A ladder of bounds on the lowest ¹A′, ³A′ and ³A″ levels of LiH₂³⁺ (isosceles triangle with apex angle 90°, R = 2.5 bohr)

Two electrons move in the continuum around fixed nuclei: Li and H(2) are each a distance R from H(1), at an angle of 90°, where R = 2.5. In atomic units Ĥ = h₁ + h₂ + 1/r₁₂, with h = −∇²/2 − 3/r_Li − 1/r_H(1) − 1/r_H(2). Energies omit the nuclear repulsion, 1/2.5 + 3/2.5 + 3/3.5355 ≈ 2.449. The point group is Cs, with Li at (1.12, 0, 0), H(1) at (−1.12, −1.12, 0) and H(2) at (−2.24, 1.12, 0). In each of the sectors ¹A′ (totally symmetric), ³A′ and ³A″ (transforming like z), the levels are E₀ ≤ E₁ ≤ …, with each multiplet counted once. Enclose E₀.

Bounds are rounded outwards (lower ones and ρ down, upper ones up). Percentage gaps come from the printed numbers.

The simplest bound unites the centres. With the hydrogen-like g_A = −∇²/2 − 5/r_A, h = (3/5)g_Li + (1/5)g_H(1) + (1/5)g_H(2), so dropping the repulsion and filling each g's shells gives at least −25 for singlets (1s²) and −15.625 for triplets (1s 2s). The states of h below −0.74 are counted by the eigenvalues above 1 of its Birman–Schwinger kernel. Expanding that in 1950 Sturmians, with a bound on the rest, shows that eigenvalue number 22 is at most 0.973, so there are only 21: 15×a′ + 6×a″. Gaussian orbitals |i⟩ approximate those, and 7×a′ + 2×a″ more allow for correlation. Bounds on their residuals prove h ≥ Σ eᵢ|i⟩⟨i| − 0.74(1 − P), where P projects on all 30. These are the main ones used below, with their radius about the centre of charge, their mean inverse distance from each kind of centre (which shows where they sit) and their e:

orbital | √⟨r²⟩ | ⟨1/r_Li⟩ | ⟨1/r_H(1)⟩ | ⟨1/r_H(2)⟩ | e
1a′ | 1.25 | 3.00 | 0.40 | 0.28 | −5.186
2a′ | 1.66 | 0.59 | 0.92 | 0.46 | −2.230
3a′ | 2.01 | 0.66 | 0.46 | 0.45 | −1.838
1a″ | 1.94 | 0.76 | 0.40 | 0.29 | −1.781
4a′ | 2.6 | 0.76 | 0.31 | 0.28 | −1.643
5a′ | 2.4 | 0.55 | 0.43 | 0.80 | −1.611
2a″ | 2.7 | 0.42 | 0.45 | 0.38 | −1.219
3a″ | 3.0 | 0.38 | 0.35 | 0.30 | −1.064
4a″ | 3.9 | 0.37 | 0.26 | 0.21 | −0.936

¹A′ has 22·23/2 (a′⊗a′) + 8·9/2 (a″⊗a″) = 289 configurations. ³A′ has 22·21/2 (a′⊗a′) + 8·7/2 (a″⊗a″) = 259 configurations. ³A″ has 22·8 (a′⊗a″) = 176 configurations. Without repulsion a configuration has its bare energy, the sum of its e. A state with an electron outside P is only known to lie above −5.186 − 0.74 = −5.926, a ceiling on every bound from these orbitals. Bazley's projection restores part of the repulsion: by Cauchy–Schwarz, 1/r₁₂ is at least the operator that is (Q r₁₂ Q)⁻¹ on a set Q of configurations and 0 elsewhere, so that replacement lowers every level.

Alone in Q, a configuration is lifted by 1/⟨r₁₂⟩, which is less than its true ⟨1/r₁₂⟩, while the others stay at their bare energies. The lowest few are:

sector | configuration | bare | ⟨r₁₂⟩ | bare + 1/⟨r₁₂⟩ | ⟨1/r₁₂⟩
¹A′ | (1a′)² | −5.186 − 5.186 = −10.372 | 0.7299 | −9.00 | 1.87
¹A′ | 1a′ 2a′ | −5.186 − 2.230 = −7.416 | 2.201 | −6.96 | 0.588
¹A′ | 1a′ 3a′ | −5.186 − 1.838 = −7.024 | 2.004 | −6.52 | 0.681
¹A′ | 1a′ 4a′ | −5.186 − 1.643 = −6.829 | 1.875 | −6.30 | 0.755
³A′ | 1a′ 2a′ | −5.186 − 2.230 = −7.416 | 2.241 | −6.97 | 0.524
³A′ | 1a′ 3a′ | −5.186 − 1.838 = −7.024 | 2.074 | −6.54 | 0.604
³A′ | 1a′ 4a′ | −5.186 − 1.643 = −6.829 | 1.941 | −6.31 | 0.636
³A′ | 1a′ 5a′ | −5.186 − 1.611 = −6.797 | 2.857 | −6.45 | 0.457
³A″ | 1a′ 1a″ | −5.186 − 1.781 = −6.967 | 1.768 | −6.40 | 0.684
³A″ | 1a′ 2a″ | −5.186 − 1.219 = −6.405 | 3.036 | −6.08 | 0.402
³A″ | 1a′ 3a″ | −5.186 − 1.064 = −6.250 | 3.040 | −5.92 | 0.379
³A″ | 1a′ 4a″ | −5.186 − 0.936 = −6.122 | 3.492 | −5.84 | 0.359

With Q made of all configurations of the lowest orbitals (22 s in all), each sector's first two levels are bounded as follows:

orbitals | size of Q in ¹A′ | E₀ ≥ | E₁ ≥ | size of Q in ³A′ | E₀ ≥ | E₁ ≥ | size of Q in ³A″ | E₀ ≥ | E₁ ≥
1 | 1 | −9.002 | −7.416 | 0 | −7.416 | −7.024 | 0 | −6.967 | −6.405
2 | 3 | −8.993 | −7.024 | 1 | −7.024 | −6.970 | 0 | −6.967 | −6.405
3 | 6 | −8.992 | −6.954 | 3 | −6.970 | −6.829 | 0 | −6.967 | −6.405
4 | 7 | −8.991 | −6.954 | 3 | −6.970 | −6.829 | 3 | −6.405 | −6.401
6 | 16 | −8.961 | −6.944 | 10 | −6.961 | −6.671 | 5 | −6.405 | −6.398
9 | 31 | −8.955 | −6.937 | 22 | −6.955 | −6.574 | 14 | −6.397 | −6.250
13 | 61 | −8.951 | −6.935 | 48 | −6.953 | −6.567 | 30 | −6.397 | −6.122
21 | 141 | −8.943 | −6.933 | 120 | −6.952 | −6.566 | 90 | −6.387 | −6.045
25 | 189 | −8.923 | −6.928 | 164 | −6.948 | −6.563 | 136 | −6.373 | −6.034
30 | 289 | −8.799 | −6.919 | 259 | −6.942 | −6.559 | 176 | −6.369 | −6.032

For a normalized ψ of K symmetrized correlated Gaussians, λ = ⟨Ĥ⟩ is an upper bound and r = (Ĥ − λ)ψ is the residual. If λ < ρ ≤ E₁, then (Ĥ − E₀)(Ĥ − ρ) ≥ 0, which gives Temple's E₀ ≥ λ − ‖r‖²/(ρ − λ). Even with half its kinetic energy, h is certified to stay above −10.9. So with T the electrons' kinetic energy and any s > 0, Ĥ + c ≥ (T + s)/2 for c = 21.8 + s/2. Dividing the product by Ĥ + c discounts the residual's short wavelengths, and gives the weighted bound E₀ ≥ λ − μ(ρ + c)/(ρ − λ) for a certified μ ≥ 2⟨r|(T + s)⁻¹|r⟩. Both norms are rounded up far enough to cover the rounding of λ.

¹A′ has ρ = −6.919, s = 5 and c = 24.3:

K | λ | ‖r‖² | μ | Temple's bound | weighted bound | seconds
2 | −8.458 | 35.9 | 0.395 | −31.8 | −12.920 | 0.1
4 | −8.605 | 23.0 | 0.107 | −22.3 | −9.709 | 0.2
8 | −8.644 | 12.3 | 0.0155 | −15.78 | −8.801 | 0.5
16 | −8.6503 | 5.44 | 0.00177 | −11.80 | −8.6681 | 1
32 | −8.65108 | 2.11 | 0.000214 | −9.87 | −8.65323 | 2.3
64 | −8.651167 | 0.770 | 1.59×10⁻⁵ | −9.096 | −8.651327 | 5.8
128 | −8.6511733 | 0.376 | 1.65×10⁻⁶ | −8.869 | −8.6511899 | 16

In the last row ρ − λ = 1.7321733, so the weighted bound subtracts 1.65×10⁻⁶·17.381/1.7321733 ≤ 0.0000166.

³A′ has ρ = −6.559, s = 5 and c = 24.3:

K | λ | ‖r‖² | μ | Temple's bound | weighted bound | seconds
4 | −6.856 | 17.0 | 0.0980 | −64.1 | −12.710 | 0.2
8 | −6.898 | 11.5 | 0.0469 | −40.9 | −9.353 | 0.5
16 | −6.924 | 8.01 | 0.0160 | −28.9 | −7.702 | 0.9
32 | −6.9325 | 3.28 | 0.00325 | −15.72 | −7.0869 | 1.9
64 | −6.9340 | 1.52 | 0.000357 | −10.99 | −6.9509 | 5.1
128 | −6.93414 | 0.664 | 4.18×10⁻⁵ | −8.71 | −6.93612 | 15
256 | −6.934163 | 0.313 | 5.98×10⁻⁶ | −7.769 | −6.934446 | 47

In the last row ρ − λ = 0.375163, so the weighted bound subtracts 5.98×10⁻⁶·17.741/0.375163 ≤ 0.000283.

³A″ has ρ = −6.032, s = 5 and c = 24.3:

K | λ | ‖r‖² | μ | Temple's bound | weighted bound | seconds
4 | −6.301 | 16.5 | 0.0867 | −67.7 | −12.189 | 0.2
8 | −6.341 | 8.67 | 0.0198 | −34.4 | −7.512 | 0.5
16 | −6.353 | 4.43 | 0.00492 | −20.2 | −6.633 | 1.2
32 | −6.3558 | 2.31 | 0.000949 | −13.49 | −6.4094 | 2.8
64 | −6.3562 | 1.02 | 0.000186 | −9.51 | −6.3667 | 7.3
128 | −6.35629 | 0.582 | 4.22×10⁻⁵ | −8.16 | −6.35867 | 21
256 | −6.356312 | 0.469 | 1.32×10⁻⁵ | −7.81 | −6.357056 | 69

In the last row ρ − λ = 0.324312, so the weighted bound subtracts 1.32×10⁻⁵·18.268/0.324312 ≤ 0.000744.

Here are the lower bounds together. In brackets is each one's gap to the best upper bound, relative to the ionization energy (the ion's ground energy, from a separate trial function, less this level's upper bound: −5.184 + 8.651 = 3.467 for ¹A′, −5.184 + 6.934 = 1.750 for ³A′, −5.184 + 6.356 = 1.172 for ³A″).

method | ¹A′ | ³A′ | ³A″
united centres | −25 (472%) | −15.625 (497%) | −15.625 (791%)
bare | −10.372 (50%) | −7.416 (28%) | −6.967 (52%)
Bazley, one configuration | −9.002 (10%) | −7.024 (5.1%) | −6.405 (4.2%)
Bazley, 30 orbitals | −8.799 (4.3%) | −6.942 (0.45%) | −6.369 (1.1%)
Temple | −8.869 (6.3%) | −7.769 (48%) | −7.81 (124%)
weighted | −8.6511899 (0.00048%) | −6.934446 (0.016%) | −6.357056 (0.063%)
E₀ ∈ | [−8.6511899, −8.6511733] | [−6.934446, −6.934163] | [−6.357056, −6.356312]

³A′ − ¹A′ is in [1.7167273, 1.7170269], and the first row whose bound on ³A′ proves that order is "bare". ³A″ − ¹A′ is in [2.2941173, 2.2948779], and the first row whose bound on ³A″ proves that order is "bare". Adding at least 2.448 for the centres puts ¹A′ above −6.204, at least 1.018 above separated ground-state Li⁺ + H⁺ + H⁺ (at most −(3 − 5/16)² ≤ −7.222, by a screened 1s² trial function). Adding at least 2.448 for the centres puts ³A′ above −4.487, at least 0.513 above separated ground-state Li²⁺ + H + H⁺ (−9/2 − 1/2 = −5). The lowest triplet is ³A′, as the same methods give ³A″ ≥ −6.357056. The last trial functions have these means, which are not bounds (Σ runs over the electrons, and equivalent centres are averaged):

state | kinetic energy | r₁₂ | 1/r₁₂ | Σ1/r_Li | Σ1/r_H(1) | Σ1/r_H(2)
¹A′ | 7.261 | 0.866 | 1.564 | 5.366 | 0.808 | 0.569
³A′ | 5.197 | 2.61 | 0.436 | 3.462 | 1.353 | 0.828
³A″ | 5.139 | 2.30 | 0.527 | 3.539 | 0.813 | 0.594